A particle in a polyiamond of 26 triangles

·· ·· ·· ▲A ·· ▲B ·· ·· ··
▲C ▼D ▲E ▼F ▲G ▼H ▲I ▼J ··
▼K ▲L ▼M ▲N ▼O ▲P ▼Q ▲R ▼S
·· ▼T ▲U ▼V ▲W ▼X ▲Y ▼Z ··

These equilateral triangles of side 1 are joined along their common edges. Bound the lowest eigenvalue λ₁ of the continuum −∇² with hard walls. Where is the particle?

Bounds are rounded outwards (lower ones down, upper ones up), and the tabulated levels μ are rounded down. Gaps come from the printed bounds.

The area is 13√3/2, so Faber–Krahn gives λ₁ ≥ 1.613. Along the three lattice directions, chord lengths ℓ are at most (5, 4, 4) in O; (4, 4, 4) in G; (5, 4, 3) in N and P. Each chord costs at least π²/ℓ², |∇ψ|² is 2/3 of the three squared derivatives' sum, and no triangle, listed or not, has a smaller Σ1/ℓ² than the first, so λ₁ ≥ (2π²/3)(1/25 + 1/16 + 1/16) ≥ 1.085.

Crouzeix–Raviart functions are linear on each triangle and match only at edge midpoints. Their lowest level μ obeys μu = 16u − 4s, where s sums u over the other edges of an edge's two triangles. By Collatz–Wielandt, the largest s/u for any positive u on the 31 inner edges bounds μ from below:

edge | u | s | s/u ≤
AF | 39 | 63 + 76 = 139 | 3.565
BH | 38 | 75 + 59 = 134 | 3.527
CD | 16 | 13 + 42 = 55 | 3.438
CK | 13 | 16 + 29 = 45 | 3.462
DE | 42 | 16 + 63 + 69 = 148 | 3.524
EF | 63 | 39 + 42 + 69 + 76 = 226 | 3.588
EM | 69 | 42 + 63 + 59 + 83 = 247 | 3.580
FG | 76 | 39 + 63 + 75 + 96 = 273 | 3.593
GH | 75 | 38 + 76 + 96 + 59 = 269 | 3.587
GO | 96 | 76 + 75 + 97 + 96 = 344 | 3.584
HI | 59 | 38 + 75 + 34 + 63 = 210 | 3.560
IJ | 34 | 59 + 63 = 122 | 3.589
IQ | 63 | 59 + 34 + 79 + 53 = 225 | 3.572
KL | 29 | 13 + 59 + 30 = 102 | 3.518
LM | 59 | 69 + 29 + 30 + 83 = 211 | 3.577
LT | 30 | 29 + 59 + 19 = 107 | 3.567
MN | 83 | 69 + 59 + 97 + 73 = 298 | 3.591
NO | 97 | 96 + 83 + 73 + 96 = 348 | 3.588
NV | 73 | 83 + 97 + 38 + 43 = 261 | 3.576
OP | 96 | 96 + 97 + 79 + 71 = 343 | 3.573
PQ | 79 | 63 + 96 + 71 + 53 = 283 | 3.583
PX | 71 | 96 + 79 + 43 + 37 = 255 | 3.592
QR | 53 | 63 + 79 + 22 + 26 = 190 | 3.585
RS | 22 | 53 + 26 = 79 | 3.591
RZ | 26 | 53 + 22 + 18 = 93 | 3.577
TU | 19 | 30 + 38 = 68 | 3.579
UV | 38 | 73 + 19 + 43 = 135 | 3.553
VW | 43 | 73 + 38 + 43 = 154 | 3.582
WX | 43 | 71 + 43 + 37 = 151 | 3.512
XY | 37 | 71 + 43 + 18 = 132 | 3.568
YZ | 18 | 26 + 37 = 63 | 3.500

So μ ≥ 16 − 4×273/76 = 31/19, from FG. Liu's bound 1/λ₁ ≤ 1/μ + (0.1893h)² allows for what such functions miss on triangles of side h. With h = 1 it gives λ₁ ≥ 1.541. From above, take a continuous piecewise linear ψ with these values on the lattice with h = 1/2, where dots lie on the wall:

                 ·       ·
               ·   ·   ·   ·
     ·   ·   ·   4   ·   3   ·   ·   ·
   ·   4   7  10  11  10   7   3   ·
 ·   3   9  14  17  17  14   9   ·   ·   ·
   ·   6  12  17  19  18  14   7   2   ·
     ·   7  12  16  16  14   9   4   ·
       ·   5   8   9   9   7   4   ·
         ·   ·   ·   ·   ·   ·   ·

With Σψ² = 4327 and Σψψ′ = 11355 over neighbouring pairs, λ₁ ≤ 32(12981 − 11355)/(12981 + 11355) ≤ 2.139. On finer meshes, the same two methods give:

h | edges | μ | lower | upper | gap/upper | time
1/2 | 140 | 1.874 | 1.843 | 2.129 | 13% | 9 ms
1/4 | 592 | 1.9395 | 1.931 | 2.031 | 4.9% | 20 ms
1/8 | 2432 | 1.964 | 1.961 | 1.999 | 1.9% | 50 ms
1/16 | 9856 | 1.97358 | 1.973 | 1.988 | 0.75% | 0.4 s (also bounding λ₂ to λ₅)

Given λ₂ ≥ 3.95 from the last mesh, Lehmann–Goerisch with 2081 quartic functions narrows this to 1.980132 ≤ λ₁ ≤ 1.980194.

From the largest down, the probabilities in the best trial state, and in brackets those of the Crouzeix–Raviart eigenvector at h = 1 (both uncertified), are O 14.8% (13.9%), N 13.1% (10.7%), P 10.7% (10.2%), M 9.1% (7.4%), G 8.6% (10.3%), V 5.6% (4.2%), Q 5.3% (6.4%), E 5.2% (5.1%), X 4.8% (4.0%), F 4.0% (5.6%), L 3.2% (2.5%), H 3.1% (5.2%) and the other 14 together 12.5% (14.5%).